Magnetization steps of spins 1 on a ring of 7 with second-neighbour bonds

All 7 sites have spin s = 1. H = Σ J Sᵢ·Sⱼ over 14 bonds:
J = 1 on 1–2, 1–3, 1–6, 1–7, 2–3, 2–4, 2–7, 3–4, 3–5, 4–5, 4–6, 5–6, 5–7, 6–7
Bound the lowest energy E(S) of each total spin. With M the total Sᶻ, which M are provably the ground state's in H − hM?

Bounds on E(S) are rounded outwards (lower ones down, upper ones up), and the largest ε is rounded up. Gaps, steps and percentages come from the printed numbers.

The polarized state has E(7) = 14×1 = 14. A magnon Σ uᵢS⁻ᵢ lowers this by ε if εuᵢ = Σⱼ J sⱼ(uᵢ − uⱼ). Here Σⱼ J sⱼ is 4 on every site, which leads to ε(ε³ − 14ε² + 63ε − 91)² = 0. The largest ε is the top root of ε³ − 14ε² + 63ε − 91, just under 6.247 (2-fold). With each spin split into 2s spins 1/2, magnons are bosons whose hard cores and SᶻSᶻ repulsion (J > 0) only raise the energy, so E(7 − k) ≥ 14 − 6.247k, and ε is the saturation field.

For S = 1, split H − 1.5M into solvable pieces, whose minima add up to a lower bound. S(A) sums the spins on the sites A, and a ⊗ b → c gives the sizes of two spins and of their sum. M′ is a piece's own M:
  0.25 S₁·S(3,6) is least at 1 ⊗ 2 → 1: 0.25×(−3) = −0.75; likewise S₂·S(4,7), S₃·S(1,5), S₄·S(2,6), S₅·S(3,7), S₆·S(1,4) and S₇·S(2,5)
  0.25 S(1,2,3)² − 0.5M′ is least at spin 0: 0.25×0 − 0.5×0 = 0; likewise S(1,2,7)², S(1,6,7)², S(2,3,4)², S(3,4,5)², S(4,5,6)² and S(5,6,7)²
Bonds in several pieces get their full J: 2×0.5 = 1 on 1–2; 0.5 + 2×0.25 = 1 on 1–3 (and bonds equivalent by symmetry). The pieces' fields total 3×0.5 = 1.5 on every site. Subtract the squares' s(s+1) terms, 10.5. The sum is −7×0.75 − 10.5 = −15.75, so at M = S, E(S) ≥ −15.75 + 1.5S.

A moment bound minimizes ⟨H⟩ requiring only ⟨O†O⟩ ≥ 0 for spin polynomials O of a given degree (at degree 3, scalars and vectors on connected sites), and that S² acts as S(S+1) in the moments used. From degree 2 it also uses two facts about a sector's lowest state: ⟨[H, Sᵢ·Sⱼ×Sₖ]⟩ = 0, and ⟨[O, [H, O]]⟩ ≥ 0 for O = Σ c Sᵢ·Sⱼ. At S = 1 the sizes are 3 (<0.1 s), 27 (<0.1 s) and 135 (0.2 s) moments. Certified bounds on E(S), with the pieces retuned for each S:
S | multiplets | magnons ≥ | pieces ≥ | degree 1 ≥ | degree 2 ≥ | degree 3 ≥ | trial ≤
6 | 6 | 7.753 | 7.500 | 3.012 | 7.586 | 7.753 | 7.754
5 | 21 | 1.506 | 1.000 | −2.343 | 2.094 | 2.310 | 2.373
4 | 49 | −4.741 | −4.500 | −6.805 | −2.487 | −2.237 | −2.138
3 | 84 | −10.988 | −9.000 | −10.375 | −6.157 | −5.890 | −5.776
2 | 105 | −17.235 | −12.500 | −13.052 | −8.908 | −8.649 | −8.541
1 | 91 | −23.482 | −14.250 | −14.837 | −10.733 | −10.510 | −10.433
0 | 36 | −29.729 | −15.750 | −15.729 | −11.633 | −11.451 | −11.450

Relative to the spectrum's width, about 14 + 11.45 = 25.45, the worst gaps to the trial energies are 72% for magnons (at S = 0), 17% for pieces (at S = 0), 19% for degree 1 (at S = 6), 1.5% for degree 2 (at S = 3) and 0.45% for degree 3 (at S = 3).

M = S is lowest wherever its trial energy − hS is below the lower bound − hS′ of every other spin S′. That proves these steps below saturation:
  M = 0 between h = 0 and −10.51 + 11.45 = 0.94
  M = 1 between h = −10.433 + 11.451 = 1.018 and −8.649 + 10.433 = 1.784
  M = 2 between h = −8.541 + 10.51 = 1.969 and −5.89 + 8.541 = 2.651
  M = 3 between h = −5.776 + 8.649 = 2.873 and −2.237 + 5.776 = 3.539
  M = 4 between h = −2.138 + 5.89 = 3.752 and 2.31 + 2.138 = 4.448
  M = 5 between h = 2.373 + 2.237 = 4.61 and 7.753 − 2.373 = 5.38
  M = 6 between h = 7.754 − 2.31 = 5.444 and 14 − 7.754 = 6.246
The widest of these, at M = 0, spans 15% of the saturation field.